Partition function of an Ising spin glass on a wheel of 7 spokes

Spins σ = ±1 on sites a to h have H = −ΣJσσ′ over 14 bonds.
J = 1: ac, ad, ae, bc, bh, de, fg, gh
J = −1: ab, af, ag, ah, cd, ef
Bound ln Z at kT = 2.

Bounds are rounded outwards (lower ones down, upper ones up), and the gaps between them come from the printed numbers.

As a trial state, keep only the tree ad, ae, af, ag, ah, bc, bh. Correlations multiply along it, with t = tanh(1/2) = 0.4621, so the other bonds' J⟨σσ⟩ are: ab via h, t²; ac via hb, −t³; cd via bha, t⁴; de via a, t²; ef via a, t²; fg via a, t²; gh via a, t². Gibbs–Bogoliubov adds (5t² − t³ + t⁴)/T to 8 ln 2 + 7 ln cosh(1/2), so ln Z ≥ 6.893. Retuning the tree's correlations gives 7.468, with af moving most, to −0.88.

If a random tree contains each bond with probability ρ, then H is the mean of tree models with couplings J/ρ, and convexity bounds ln Z from above. With the two trees
ab, ag, bc, cd, de, ef, gh
ac, ad, ae, af, ah, bh, fg
equally likely, ln Z ≤ 8 ln 2 + 7 ln cosh(1) ≤ 8.582. Over all 841 spanning trees, ρ is the effective resistance: 13/29 on ab, ac, ad, ae, af, ag, ah; 16/29 on bc, bh, cd, de, ef, fg, gh. That gives 8.598.

Any n sites can hold Σρ ≤ n − 1, and within that limit the best ρ evens out |J|/ρ. The densest part is the whole graph, with Σ|J| = 14 for seven tree bonds. So ln Z ≤ 8 ln 2 + 7 ln cosh(1) ≤ 8.582, whatever the signs.

Splitting Z by the relative signs of some spins merges them into one, which feels the sum of their fields. Each line bounds one branch's ln Z with its own best ρ, after any constant ΣJσσ′/T among the merged spins.
a = c: field e − f − g − h; 1/2 + 7 ln 2 + 4 ln cosh(7/8) + 2 ln cosh(1/2) ≤ 6.961
a = −c: field −2b + 2d + e − f − g − h; −1/2 + 7 ln 2 + 6 ln cosh(13/12) ≤ 7.344
a = c = f: field −h; 6 ln 2 + 4 ln cosh(1/2) ≤ 4.640
a = c = −f: field 2e − 2g − h; 1 + 6 ln 2 + 3 ln cosh(1) + 2 ln cosh(1/2) ≤ 6.701
a = −c = f: field −2b + 2d − h; −1 + 6 ln 2 + 3 ln cosh(1) + 2 ln cosh(1/2) ≤ 4.701
a = −c = −f: field −2b + 2d + 2e − 2g − h; 6 ln 2 + 2 ln cosh(5/4) + 3 ln cosh(7/6) ≤ 7.129
a = c = f = h: field b + g; −1/2 + 5 ln 2 + 3 ln cosh(1/2) ≤ 3.3261
a = c = f = −h: field −b − g; 1/2 + 5 ln 2 + 3 ln cosh(1/2) ≤ 4.3261
a = c = −f = h: field b + 2e − g; 1/2 + 5 ln 2 + ln cosh(1) + 3 ln cosh(1/2) ≤ 4.7599
a = c = −f = −h: field −b + 2e − 3g; 3/2 + 5 ln 2 + ln cosh(3/2) + ln cosh(1) + 2 ln cosh(1/2) ≤ 6.4952
a = −c = f = h: field −b + 2d + g; −3/2 + 5 ln 2 + ln cosh(1) + 3 ln cosh(1/2) ≤ 2.7599
a = −c = f = −h: field −3b + 2d − g; −1/2 + 5 ln 2 + ln cosh(3/2) + ln cosh(1) + 2 ln cosh(1/2) ≤ 4.4952
a = −c = −f = h: field −b + 2d + 2e − g; −1/2 + 5 ln 2 + 2 ln cosh(5/4) + 2 ln cosh(1/2) ≤ 4.4775
a = −c = −f = −h: field −3b + 2d + 2e − 3g; 1/2 + 5 ln 2 + 2 ln cosh(3/2) + 2 ln cosh(5/4) ≤ 6.9482
The table sums Z over these branches and those of further splits, giving each its own retuned tree for the lower bound. The spins are picked greedily for the upper bound, in an untimed search. Gaps are relative to ln Z − 8 ln 2, which by enumeration is 2.088.
spins merged | ln Z ≥ | ln Z ≤ | gap | time
ac | 7.563 | 7.864 | 14% | 0.06 s
acf | 7.607 | 7.730 | 5.9% | 0.07 s
acfh | 7.628 | 7.658 | 1.4% | 0.05 s
acfhd | 7.633 | 7.634 | 0.048% | 0.03 s

Of seven rings of 3 bonds, abc and acd are frustrated; of seven rings of 4 bonds, acbh and acde are frustrated. Enumeration gives the levels −12 (×2), −10 (×2), −8 (×4), −6 (×18), … and ln Z = 7.633. Bethe's choice ρ = 1 gives 7.227, which the bounds already show to be too low. At other temperatures, without branching, ln Z is bounded as follows.
T | tree ≥ | exact | reweighted ≤
8 | 5.61 | 5.66 | 5.77
4 | 5.88 | 6.03 | 6.39
1 | 12.85 | 12.88 | 14.83
1/2 | 24.71 | 24.71 | 28.70